Sharing out the kinetic energy in He₂H₂⁵⁺ as a piece of the triangular lattice

Nuclei 1–4, of charges 1, 2, 1, 2, are fixed in the xy plane at (0,0), (0,2), (1,1) and (3,1), with x in units of 0.6 and y in units of 0.6√3. An electron in ℝ³, at distances r₁, …, r₄ from them, has H = −½Δ − 1/r₁ − 2/r₂ − 1/r₃ − 2/r₄ in atomic units. How well do fragments of fewer than 4 nuclei bound its ground energy E from below?

Bounds are rounded outwards (lower ones down, upper ones up). Gaps, and the percentages of them closed, come from the printed bounds.

The point group C₂v makes the sites within {2,4} equivalent. The distances are
site | to 1 | to 2 | to 3 | to 4
1 | 0 | 2.08 | 1.2 | 2.08
2 | 2.08 | 0 | 1.2 | 2.08
3 | 1.2 | 1.2 | 0 | 1.2

If H is an average of Hamiltonians with charges on fewer sites, E is at least the average of their ground energies, since H's ground state is a trial state for each of these fragments. If each fragment's weight is shared among its images under C₂v, it's enough to match the total charges 1 on {1}, 4 on {2,4} and 1 on {3}. Single atoms do best with charge 6 each and the weights 1/6, 2/3 and 1/6, which gives E ≥ −18. For more sites, a search with linear programs picks weights, and charges in steps of 0.5. Pairs are certified in spheroidal coordinates, larger fragments by Birman–Schwinger.

With nearest-neighbour pairs:
−½Δ − 5/r₁ − 1/r₃ (sites 1.2 apart) ≥ −13.336, weight 1/5
−½Δ − 5/r₂ − 1/r₃ (sites 1.2 apart) ≥ −13.336, weight 4/5
The charges add up: (1/5)(5) = 1 on {1}; (4/5)(5) = 4 on {2,4}; (1/5)(1) + (4/5)(1) = 1 on {3}. So E ≥ −(1/5)(13.336) − (4/5)(13.336) ≥ −13.336.

With all pairs:
−½Δ − 3/r₁ − 3/r₂ (sites 2.08 apart) ≥ −6.034, weight 1/3
−½Δ − 3/r₂ − 3/r₃ (sites 1.2 apart) ≥ −7.520, weight 1/3
−½Δ − 3/r₂ − 3/r₄ (sites 2.08 apart) ≥ −6.034, weight 1/3
The charges add up: (1/3)(3) = 1 on {1}; (1/3)(3) + (1/3)(3) + (1/3)(6) = 4 on {2,4}; (1/3)(3) = 1 on {3}. So E ≥ −(1/3)(6.034) − (1/3)(7.520) − (1/3)(6.034) ≥ −6.530.

With triples:
−½Δ − 2/r₁ − 2/r₂ − 2/r₄ (sites 2.08, 2.08, 2.08 apart) ≥ −4.286, weight 1/2
−½Δ − 2/r₂ − 2/r₃ − 2/r₄ (sites 1.2, 2.08, 1.2 apart) ≥ −5.573, weight 1/2
The charges add up: (1/2)(2) = 1 on {1}; (1/2)(4) + (1/2)(4) = 4 on {2,4}; (1/2)(2) = 1 on {3}. So E ≥ −(1/2)(4.286) − (1/2)(5.573) ≥ −4.930.

All 4 nuclei together, with 14 Sturmian shells each, give −4.731 ≤ E ≤ −4.718 in 1.3 s. Gaps are measured from −4.718.
fragments | site sets tried | lower | gap/(−E) | previous gap closed | added time
atoms | 3 | −18 | 282% | – | –
nearest-neighbour pairs | 2 | −13.336 | 183% | 35% | 0.2 s
all pairs | 4 | −6.530 | 38% | 79% | 90 ms
triples | 3 | −4.930 | 4.5% | 88% | 4.2 s

By weight, the chosen pairs are 1.79 apart, against 1.64 over all 6 pairs. Searching again without one pair and its equivalents takes −6.530 to −9.325 for {2,4}, −6.530 for {1,2} and −6.530 for {2,3}. The pair bound lets each fragment choose its own state, with these uncertified moments:
state | ⟨−½Δ⟩ | ⟨1/r⟩ at 1 | ⟨1/r⟩ at 2,4 | ⟨1/r⟩ at 3
{1,2}, charges 3, 3 | 4.17 | 1.70 | 1.70 | –
{2,3}, charges 3, 3 | 4.01 | – | 1.92 | 1.92
{2,4}, charges 3, 3 | 4.17 | – | 1.70 | –
all 4 | 1.6 | 0.613 | 1.13 | 1.24
On average they pay 4.12 of kinetic energy for 10.7 of attraction, where the real state pays 1.6 for 6.3.

The nuclei repel by at least 8.015, so the −6.530 from all pairs, unlike the atoms' bound, puts this geometry above −2, the energy of He⁺ and 3 distant bare nuclei.